Ising model on the rectangular lattice, with J₁, J₂, J₃ and Y

The infinite rectangular lattice consists of the integer points (x, y), with metric R² = x² + 2y². Each site has a spin σ = ±1, and H = Σ J σᵢσⱼ + Σ Y σᵢσⱼσₖσₗ, counting each pair once, with couplings labelled by symmetry class. Y acts on every image of the 4-site cluster (−1,0), (0,0), (1,0), (0,1) (2 per site).

class | R² | example | pairs per site
1 | 1 | (0,0) to (1,0) | 1
2 | 2 | (0,0) to (0,1) | 1
3 | 3 | (0,0) to (1,1) | 2

Bound the ground-state energy per site, E₀, for (J₁, J₂, J₃, Y) = (−20, −20, 3, 5), (4, 4, 1, −1) and (3, 1, 1, 1).

With spatial averages C = ⟨σᵢσⱼ⟩ and U = ⟨σᵢσⱼσₖσₗ⟩, the energy per site is E = J₁C₁ + J₂C₂ + 2J₃C₃ + 2YU. An inequality that holds in every state of a small cluster can be averaged over all the cluster's symmetry images. That makes it a linear constraint on these moments in any configuration, periodic or not. Below, a, b, c, … are the values on a cluster's sites, in order, and brackets give the classes of their pairs. Each step adds a constraint that the last optimum violates, and minimizes E again. The steps were picked from a wider search, with the final certificate known.

For (−20, −20, 3, 5), E = −20C₁ − 20C₂ + 6C₃ + 10U. Term by term, E ≥ −56 at the moments (C₁, C₂, C₃, U) = (1, 1, −1, −1).
On the right triangle a (0,0), b (1,0), c (0,1) [ab in class 1; ac in 2; bc in 3], ⟨(b+c−a)²⟩ = 3 − 2C₁ − 2C₂ + 2C₃ ≥ 1, as the sum is odd, so L₁ = 1 − C₁ − C₂ + C₃ ≥ 0. It was −2 at the last optimum; now linear programming gives E ≥ −44 at (1, 1, 1, −1).
On the 4-site cluster a (−1,0), b (0,0), c (1,0), d (0,1), add these lines, whose means follow the arrows:
  −(ab + bc) → −2C₁
  −(ad + cd) → −2C₃
  2abcd → 2U
Over 2⁴ states the least sum is −2, so L₂ = 1 − C₁ − C₃ + U ≥ 0. It was −2; now E ≥ −30 at (0, 1, 0, −1).
The certificate is E + 30 = 13L₁ + 7L₂ + 7(1 − C₂) + 3(1 + U), in which no term is negative. From above, a search of periodic cells suggests σ = −1 only where x ≡ 0, 1 mod 4 (4-site cell). Per cell 2 of 4, 0 of 4 and 4 of 8 pairs are antiparallel, which matches the optimum, so E₀ = −30.
Relative to the ordering energy (a uniformly random configuration’s energy minus this one’s), 30, the gap went 87%, 47%, 0, and dropping one constraint reopens it to 87% (L₁) or 47% (L₂). For general couplings the multipliers are (2J₃ − J₁)/2 on L₁, (−J₁ − 2J₃)/2 on L₂, (J₁ − 2J₂ − 2J₃)/2 on (1 − C₂) and (J₁ + 2J₃ + 4Y)/2 on (1 + U). Varying Y alone, the proof holds for Y ≥ 7/2. Below 7/2 the structure is beaten by σ = +1 everywhere, with moments (1, 1, 1, 1).

For (4, 4, 1, −1), E = 4C₁ + 4C₂ + 2C₃ − 2U. With L₁ and L₂, E ≥ −12 at (−1, −1, −1, 1).
On the sites of L₁, (a+b+c)² ≥ 1 gives L₃ = 1 + C₁ + C₂ + C₃ ≥ 0. It was −2; now E ≥ −8 at (−1, −1, 1, 1).
On the sites of L₂, add:
  ab + bc → 2C₁
  −(ad + cd) → −2C₃
  −2abcd → −2U
Over 2⁴ states the least sum is −2, so L₄ = 1 + C₁ − C₃ − U ≥ 0. It was −2; now E ≥ −6 at (0, −1, 0, 1).
The certificate is E + 6 = 3L₃ + L₄ + (1 + C₂) + (1 − U). Take σ = −1 only where x + 2y ≡ 0, 1 mod 4 (4-site cell). Per cell 2 of 4, 4 of 4 and 4 of 8 pairs are antiparallel, which matches the optimum, so E₀ = −6.
Relative to the ordering energy, 6, the gap went 100%, 33%, 0, and dropping one constraint reopens it to 100% (L₃) or 33% (L₄). The simpler choice of σ = −1 only where x ≡ 0 mod 2 (2-site cell) has moments (−1, 1, −1, 1), so the certificate's nonzero term is 1 + C₂ = 2, and it lies 2 above the lower bound.

For (3, 1, 1, 1), E = 3C₁ + C₂ + 2C₃ + 2U. With L₁ to L₄, E ≥ −6 at (−1, 1, −1, −1).
On the sites of L₂, add:
  ab + bc → 2C₁
  ad + cd → 2C₃
  2abcd → 2U
Over 2⁴ states the least sum is −2, so L₅ = 1 + C₁ + C₃ + U ≥ 0. It was −2; now E ≥ −4 at (−1, −1, 1, −1).
The certificate is E + 4 = L₃ + L₅ + (1 + C₁) + (1 + U). Take σ = −1 only where x + y ≡ 0 mod 2 (2-site cell). Per cell 2 of 2, 2 of 2 and 0 of 4 pairs are antiparallel, which matches the optimum, so E₀ = −4.
Relative to the ordering energy, 4, the gap went 50%, 0, and dropping one constraint reopens it to 50% (L₅). Dropping just L₃ costs nothing. As C₂ = −1 + L₃ − L₅ + (1 + U), and C₂ ≥ −1 always, any configuration within ε of E₀ has −1 ≤ C₂ ≤ −1 + ε.

The searches whose results were kept took 0.5 s.